Rydberg blockade on a 10-site fragment of the face-centred cubic lattice, at detuning Δ = 0

Among 10 atoms, the blockaded pairs are 1–2, 1–5, 2–3, 2–5, 2–6, 2–7, 3–4, 3–6, 3–7, 3–8, 4–8, 5–6, 5–9, 6–7, 6–9, 7–8, 7–10, 8–10. No such pair may be doubly excited. In units of half the Rabi frequency, H = −Σ σˣᵢ − Δk on the allowed configurations, where k counts excited atoms and Δ = 0. Bound the lowest energy E₀.

Bounds, including those on Hψ/ψ, ⟨k⟩ and the cliques' levels, are rounded outwards (lower ones down, upper ones up). Widths come from the printed bounds.

Keeping the blockade only inside the cliques {1,2,5}, {3,4}, {6,9}, {7,8,10} enlarges the space, which can only lower the energy. Each clique is then a superatom whose drive grows as √size, with lowest level −√3 > −1.733 and −√2 > −1.415, so E₀ ≥ −2×1.733 − 2×1.415 = −6.296.

Off-diagonal elements are ≤ 0, so E₀ ≥ min Hψ/ψ for any ψ > 0 (Barta). The N(k) configurations with k excitations leave at most F(k) atoms free to be excited. Take ψ = 0.63ᵏ. Then Hψ/ψ (last column) is lowest for an excited set that leaves the most free:
k | N | such a set | its free atoms | F | −k/0.63 − 0.63F ≥
0 | 1 | {} | {1…10} | 10 | −6.3
1 | 10 | {1} | {3,4,6…10} | 7 | −6
2 | 27 | {1,9} | {3,4,7,8,10} | 5 | −6.33
3 | 22 | {1,4,9} | {7,10} | 2 | −6.03
4 | 5 | {1,3,9,10} | {} | 0 | −6.35
So this ψ gives E₀ ≥ −6.35. From above, ψ = 0.6ᵏ weights the rows by N×0.36ᵏ ≈ 1, 3.60, 3.50, 1.03, 0.0840. The unrounded weights give ⟨k⟩ ≥ 1.521, so E₀ ≤ −(2/0.6)⟨k⟩ ≤ −5.07.

Now let ψ be any function of k. Barta gives E₀ ≥ −6.17 if every ratio r(k) = ψ(k+1)/ψ(k) has F(k)r(k) ≤ 6.17 − k/r(k−1). Rounding each down:
  r(0) = 6.17/10 → 0.617
  r(1) = (6.17 − 1/0.617)/7 → 0.649
  r(2) = (6.17 − 2/0.649)/5 → 0.617
  r(3) = (6.17 − 3/0.617)/2 → 0.653
and finally 6.17 − 4/0.653 ≈ 0.044 ≥ 0. This is a tridiagonal eigenproblem with squared off-diagonals (k+1)F(k) = 10, 14, 15, 8. Rayleigh's upper bound replaces F(k) by its mean (k+1)N(k+1)/N(k), giving 10, 2²×27/10 ≈ 10.8, 3²×22/27 ≈ 7.33, 4²×5/22 ≈ 3.64.

Or each excited atom brings its own factor:
atoms | neighbours | factor | true occupation ≈
1, 4, 9, 10 | 1: {2,5} | 0.77 | 0.32
5, 8 | 5: {1,2,6,9} | 0.39 | 0.05
2, 3, 6, 7 | 2: {1,3,5,6,7} | 0.5 | 0.08
Of the 65 configurations, none is worse than the first of these three:
  {1,4,7,9} excited, none free: −3/0.77 − 1/0.5 ≥ −5.897
  {4,5,7} excited, none free: −1/0.77 − 1/0.39 − 1/0.5 ≥ −5.863
  none excited, all free: −4×0.77 − 4×0.5 − 2×0.39 ≥ −5.860
So E₀ ≥ −5.897, against −6.35 with one factor.

Barta's and Rayleigh's bounds, each optimized separately, with parameters counted after symmetry and widths relative to the 5.31 that driving provably gains:
  ψ(k), from the two tridiagonal eigenvalues (4 parameters): [−6.1645, −5.1040], 20%
  a factor per excited atom (3 parameters): [−5.8730, −5.2976], 11%
  × a function of k (6 parameters): [−5.5382, −5.3023], 4.4%
  × a factor per free atom (8 parameters): [−5.3347, −5.3098], 0.47%
  × second-neighbour pair factors (10 parameters): [−5.3257, −5.3098], 0.30%
  eigenvector (all 65 configurations): [−5.3101, −5.3100]

Elsewhere ψ(k) gives [−2.17, −2.03] at Δ = −4, [−11.21, −9.78] at Δ = 2 and [−80.40, −80.18] at Δ = 20. For large Δ the ends approach −4Δ − 8/Δ and −4Δ − 3.64/Δ.